Hydrogen in a hard sphere with a tetrahedral field

In atomic units and without spin, H = ½p² − 1/r + 0.2(x²z − y²z) in the continuum ball r < 3, with ψ = 0 at its wall. Enclose E, the lowest level with L_z ≡ 1 mod 2 and even parity in y. Levels are counted within that sector.

Bounds are rounded outwards (lower ones and floors down, upper ones up). Gaps come from the printed numbers.

Split off U = 0.2(x²z − y²z), which is at least −2.079 in the ball. The rest separates, and local energies bound its first levels:
level | orbital (m) | at least | with U = −2.079
1 | 2p (1) | 0.481 | −1.598
2 | 3d (1) | 1.292 | −0.787
3 | 4f (1) | 2.203 | 0.124
4 | 4f (3) | 2.203 | 0.124
5 | 3p (1) | 2.516 | 0.437
6 | 5g (1) | 3.237 | 1.158
7 | 5g (3) | 3.237 | 1.158
8 | 4d (1) | 3.909 | 1.830

Try f = r(3 − r)Y(1, 1), where Y(ℓ, m) are normalized spherical harmonics with Condon–Shortley signs, taken real and going as cos mφ.
  (x²z − y²z)Y(1, 1) = r³[(2√5/35)Y(2, 1) + (√210/105)Y(4, 3) − (√30/105)Y(4, 1)], and ⟨r³⟩ = 63/8.
With ⟨½p²⟩ = 7/6 and ⟨1/r⟩ = 7/12, E ≤ 7/6 − 7/12 ≤ 0.584, and the variance is 0.6167. Temple's bound E ≥ ⟨H⟩ − variance/(ρ − ⟨H⟩) needs a floor ρ under level 2 but above ⟨H⟩, and −0.787 is too low.

To raise it, replace U by sU − 2.079(1 − s), so that every level rises with s. A floor ρ for one level then stays valid at larger s. There, each negative root of (H − ρ)v = μ(H − ρ)²v in a basis gives a floor ρ + 1/μ for one of the levels below (Lehmann). With 308 polynomials, and each s chosen beforehand from their Ritz values:
s | floor used | new floors, from level 1 | seconds, given the matrices
0.3 | 1.830 for level 8 | −0.980, −0.168, 0.742, 0.749, 1.053, 1.779, 1.782 | 0.03
0.6 | 1.779 for level 6 | −0.371, 0.441, 1.349, 1.378, 1.656 | 0.03
0.7 | 1.656 for level 5 | −0.171, 0.641, 1.549, 1.588 | 0.03
1 | 1.549 for level 3 | 0.423, 1.238 | 0.03
With ρ = 1.238 as the floor for level 2, the single function f gives E ≥ 0.5833 − 0.6167/0.6547 ≥ −0.36. Four orthogonal functions, each normalized, do better:
function | row of H | row of H² | coefficient
r(3 − r)Y(1, 1) | 0.5833, 0.4949, 0.2267, 0.2607 | 0.95693, 3.11424, 0.65818, 1.35572 | 30
r(3 − r)(r − 15/8)Y(1, 1) | 0.4949, 2.8833, 0.1756, 0.2596 | 3.11424, 15.53047, 1.23675, 2.54006 | −6
r²(3 − r)Y(2, 1) | 0.2267, 0.1756, 1.5000, 0 | 0.65818, 1.23675, 4.27966, 0.17213 | −1
r⁴(3 − r)Y(4, 3) | 0.2607, 0.2596, 0, 3.9000 | 1.35572, 2.54006, 0.17213, 26.56708 | −1
That mixture has ⟨H⟩ ≈ 431.9832/938 ≈ 0.4605, ⟨H²⟩ ≈ 254.88624/938 ≈ 0.27173 and variance 0.0597, so 0.383 ≤ E ≤ 0.461.

Lehmann's lower bound is Temple's for the best mixture. Here it and Ritz's upper bound use polynomials in r, x, y and z that vanish at the wall, and Δ ≈ 0.815 is the distance to level 2.
degree | functions | Lehmann from 1.238 | Ritz | gap/Δ | seconds, given the matrices
2 | 1 | −0.36 | 0.59 | 1.2 | 0.003
3 | 3 | 0.371 | 0.448 | 0.094 | 0.003
4 | 7 | 0.376 | 0.444 | 0.083 | 0.003
5 | 13 | 0.395 | 0.429 | 0.042 | 0.004
6 | 22 | 0.4226 | 0.4244 | 0.0022 | 0.003
8 | 50 | 0.42350 | 0.42402 | 6.4e-4 | 0.005
10 | 95 | 0.4239809 | 0.4239863 | 6.6e-6 | 0.008
12 | 161 | 0.42398579 | 0.42398602 | 2.8e-7 | 0.02
The first floor, −0.787, is below E itself.

The best function has ⟨x²z − y²z⟩ ≈ −0.591 (f has 0), and its largest weights are 0.9473 on Y(1, 1), 0.0450 on Y(2, 1), 0.0056 on Y(4, 3), 7.9e-4 on Y(4, 1) and 6.4e-4 on Y(3, 3) (uncertified).

Scaling the applied field:
factor | steps in s | level 2's floor before | after | lower | upper
0.1 | 1 | 1.084 | 1.292 | 0.48069 | 0.48070
0.3 | 1 | 0.668 | 1.287 | 0.47624 | 0.47625
0.7 | 3 | −0.164 | 1.265 | 0.45365 | 0.45366
1 | 4 | −0.787 | 1.238 | 0.42398 | 0.42399
1.3 | 5 | −1.411 | 1.205 | 0.38241 | 0.38242